Choosing moments to bound the energy of an 11-site piece of the triangular lattice in the Hubbard model

The sites, with one orbital each, lie on a triangular grid:

 1   2   3   4   5
   6       7       8
     9  10
      11

The 14 nearest-neighbour bonds are 1–2–3–4–5, 9–10–11, 1–6, 2–6, 3–7, 4–7, 5–8, 6–9, 7–10 and 9–11. The Hamiltonian is H = −t Σ hᵢⱼ + U Σ nᵢ↑nᵢ↓, where hᵢⱼ = Σσ (c†ᵢσ cⱼσ + h.c.) hops along a bond. Here t = 1 and U = 3, so energies are in units of t.

E₀ is the lowest energy of this finite lattice model with six electrons. Which of 10 families of constraints raise a lower bound on it most cheaply?

Bounds are rounded outwards (lower ones down, upper ones up). Unless stated otherwise, gaps and percentages come from the printed numbers.

The one-electron levels are −2.768, −2.038, −1.879, −1.044, 0.269, 0.347, 0.592, 1.176, 1.532, 1.813 and 2, so six free electrons close a shell below a gap of 0.835, at a total of −13.37. With the interaction, the best determinant found, which breaks spin symmetry with |n↑ − n↓| up to 0.17, gives E₀ ≤ −10.6646, and a Lanczos vector of spin 0 over 27,225 determinants gives E₀ ≤ −11.3594. Their difference, 0.6948, serves as the correlation energy.

A ground state makes the matrix ⟨A†B⟩ positive semidefinite for A, B in any list of operators, and has ⟨A†(Σnᵢ − 6)⟩ = 0, so the least ⟨H⟩ under these conditions is a lower bound. The first list has 1, cᵢσ, nᵢ, nᵢ↑nᵢ↓, cᵢ↑cᵢ↓, the spins Sᵢ and their adjoints. Averaging over spin rotations and the symmetry (1↔11, 2↔10, 3↔7, 6↔9) leaves 227 unknown moments, and the bound is −13.3713, which up to rounding is no better than dropping the interaction. No state has the optimal moments found. They make site 2 empty, single and double with probabilities p₀ = 0.292, p₁ = 0.708 and p₂ = 0.000, for which Cauchy–Schwarz limits √(⟨h₁₂⟩² + ⟨h₂₃⟩² + ⟨h₂₆⟩²) to √(8p₁)(√p₀ + √p₂) = 1.29, yet they have √(1.232² + 0.646² + 1.225²) = 1.85.

At site 2 the equations of motion are
  [c₂↑, H] = −c₁↑ − c₃↑ − c₆↑ + 3n₂↓c₂↑,
  [n₂↓c₂↑, H] = 3n₂↓c₂↑ − (n₂↓c₁↑ − S⁻₂c₁↓ + c†₁↓c₂↑c₂↓) − (n₂↓c₃↑ − S⁻₂c₃↓ + c†₃↓c₂↑c₂↓) − (n₂↓c₆↑ − S⁻₂c₆↓ + c†₆↓c₂↑c₂↓).
They suggest some of these 10 candidates, each taken together with adjoints, spin-rotated images and i ↔ j:
- Hubbard operators: nᵢ↓cᵢ↑ on the 11 sites
- bond hops: c†ᵢσ cⱼσ′ on the 14 bonds
- spin-dressed electrons: Sᶻᵢcⱼ↑ + S⁻ᵢcⱼ↓ on the 14 bonds
- pair-dressed holes: c†ⱼ↓cᵢ↑cᵢ↓ on the 14 bonds
- spin twists: Sᵢ×Sⱼ on the 14 bonds
- distant charge dressings: nᵢcₖ↑ on the 15 pairs i, k two bonds apart
- distant hops: c†ᵢσ cₖσ′ on the 15 pairs i, k two bonds apart
- two-site density matrices: ρ ⪰ 0 on the 14 bonds
- three-site density matrices: ρ ⪰ 0 on the 18 connected triples
- stationarity conditions: ⟨[H, A†B]⟩ = 0, true of any eigenstate, for A and B of the form cᵢ↑ or nᵢ↓cᵢ↑

Each round tries every candidate left. The table gives the share of the remaining gap that it closes, and in brackets the moments that it adds. Of those that close at least 2% and a third of the round's largest share, the best per added moment is kept. A row ends when its family is kept. We stop after six rounds. Figures for sets whose bounds aren't printed use unrounded values.

candidate | round 1 | round 2 | round 3 | round 4 | round 5 | round 6
Hubbard operators | 70% (89) | 57% (64)
bond hops | 70% (390) | 56% (374) | 35% (374) | 5% (340) | 7% (282) | 7% (282)
spin-dressed electrons | 0% (330) | 42% (305) | 77% (424)
pair-dressed holes | 62% (309) | 46% (293) | 20% (421) | 29% (692) | 27% (580) | 26% (580)
spin twists | 0% (47) | <0.1% (47) | 0% (47) | <0.1% (47) | 0% (34) | 0% (34)
distant charge dressings | 0% (361) | 3% (361) | 8% (467) | 4% (817) | 14% (753) | 15% (753)
distant hops | 0% (422) | 6% (422) | 1% (406) | 0.1% (364) | 1% (356) | 1% (356)
two-site density matrices | 37% (25)
three-site density matrices | 72% (703) | 57% (678) | 50% (654) | 32% (542)
stationarity conditions | 0% (112) | 0.4% (105) | 11% (82) | 3% (82) | 9% (61)

round | added | moments | largest block | seconds for the kept set | E₀ ≥ | gap/correlation energy
1 | two-site density matrices | 252 | 14 | 0.2 | −12.6343 | 183%
2 | Hubbard operators | 316 | 14 | 0.2 | −11.9083 | 79%
3 | spin-dressed electrons | 740 | 30 | 0.4 | −11.4867 | 18%
4 | three-site density matrices | 1282 | 30 | 1.5 | −11.4457 | 12%
5 | stationarity conditions | 1343 | 30 | 2.2 | −11.4376 | 11%
6 | pair-dressed holes | 1923 | 46 | 4.3 | −11.4169 | 8.3%

The spin-dressed electrons work together with the two-site density matrices: they raise the bound by under 0.001 in round 1, but by 0.534 in round 2. Once the spin-dressed electrons are in, the gain from three-site density matrices falls from 0.276 to 0.0410. Leaving one family out of the final set multiplies its gap by 1.00 (two-site density matrices), 1.55 (Hubbard operators), 3.3 (spin-dressed electrons), 1.48 (three-site density matrices), 1.09 (stationarity conditions) and 1.36 (pair-dressed holes).

Here are some uncertified moments of the optima found, beside the symmetry-averaged trial state's. Some spin correlations are left out.

moment | round 1 | round 2 | round 6 | trial state
⟨n₁⟩ | 0.529 | 0.503 | 0.580 | 0.597
⟨n₂⟩ | 0.686 | 0.603 | 0.668 | 0.676
⟨n₃⟩ | 0.583 | 0.548 | 0.520 | 0.514
⟨n₄⟩ | 0.594 | 0.561 | 0.589 | 0.597
⟨n₅⟩ | 0.354 | 0.572 | 0.422 | 0.393
⟨n₁↑n₁↓⟩ | 0.017 | 0.016 | 0.039 | 0.043
⟨n₂↑n₂↓⟩ | 0.028 | 0.023 | 0.061 | 0.065
⟨n₃↑n₃↓⟩ | 0.006 | 0.017 | 0.031 | 0.033
⟨n₄↑n₄↓⟩ | 0.009 | 0.021 | 0.050 | 0.053
⟨n₅↑n₅↓⟩ | 0.00005 | 0.006 | 0.010 | 0.011
⟨h₁₂⟩ | 1.120 | 1.025 | 1.149 | 1.175
⟨h₁₆⟩ | 1.050 | 1.006 | 1.100 | 1.121
⟨h₂₃⟩ | 0.910 | 0.681 | 0.655 | 0.628
⟨h₂₆⟩ | 1.038 | 0.972 | 1.108 | 1.138
⟨h₃₄⟩ | 0.984 | 0.905 | 0.944 | 0.960
⟨S₁·S₂⟩ | – | – | −0.171 | −0.183
⟨S₁·S₆⟩ | – | – | −0.148 | −0.157
⟨S₂·S₃⟩ | – | – | −0.048 | −0.043
⟨S₂·S₆⟩ | – | – | −0.167 | −0.170

The mean occupations per one-electron orbital, each rounded on its own, are:

level | round 1 | round 2 | round 6 | trial state
−2.768 | 1.990 | 1.923 | 1.949 | 1.943
−2.038 | 1.928 | 1.693 | 1.831 | 1.859
−1.879 | 1.966 | 1.559 | 1.872 | 1.927
−1.044 | 0.039 | 0.783 | 0.194 | 0.105
0.269 | 0.018 | 0.017 | 0.032 | 0.027
0.347 | 0.015 | 0.008 | 0.026 | 0.031
0.592 | 0.010 | 0.005 | 0.022 | 0.027
1.176 | 0.012 | 0.004 | 0.019 | 0.022
1.532 | 0.018 | 0.007 | 0.022 | 0.022
1.813 | 0.004 | 0.001 | 0.014 | 0.016
2.000 | 0.000 | 0.0002 | 0.019 | 0.020

With the multipliers checked in interval arithmetic, the families kept give −11.4169 ≤ E₀ ≤ −11.3594. For other values of U, here is the bracket with the first list and Hubbard operators, and the share of it that one more family closes.

U | −8 | −2 | 1 | 2 | 4 | 8 | 16
E₀ ≤ | −27.904 | −15.671 | −12.538 | −11.878 | −10.949 | −9.959 | −9.184
E₀ ≥ | −28.563 | −15.889 | −12.622 | −12.197 | −11.843 | −11.597 | −11.427
bond hops | 3% | 19% | 24% | 33% | 36% | 37% | 37%
spin-dressed electrons | 18% | 55% | 77% | 77% | 72% | 67% | 66%
pair-dressed holes | 22% | 26% | 30% | 24% | 16% | 10% | 5%
spin twists | 0% | 0% | 0% | 0% | 0% | 0% | 0%
distant charge dressings | 11% | 16% | 23% | 13% | 5% | 2% | 1%
distant hops | 0% | 0% | 0% | 0% | 0% | 0% | 0%
two-site density matrices | 8% | 15% | 17% | 11% | 10% | 12% | 14%
three-site density matrices | 20% | 33% | 48% | 54% | 57% | 62% | 65%
stationarity conditions | 5% | 6% | 18% | 11% | 5% | 3% | 1%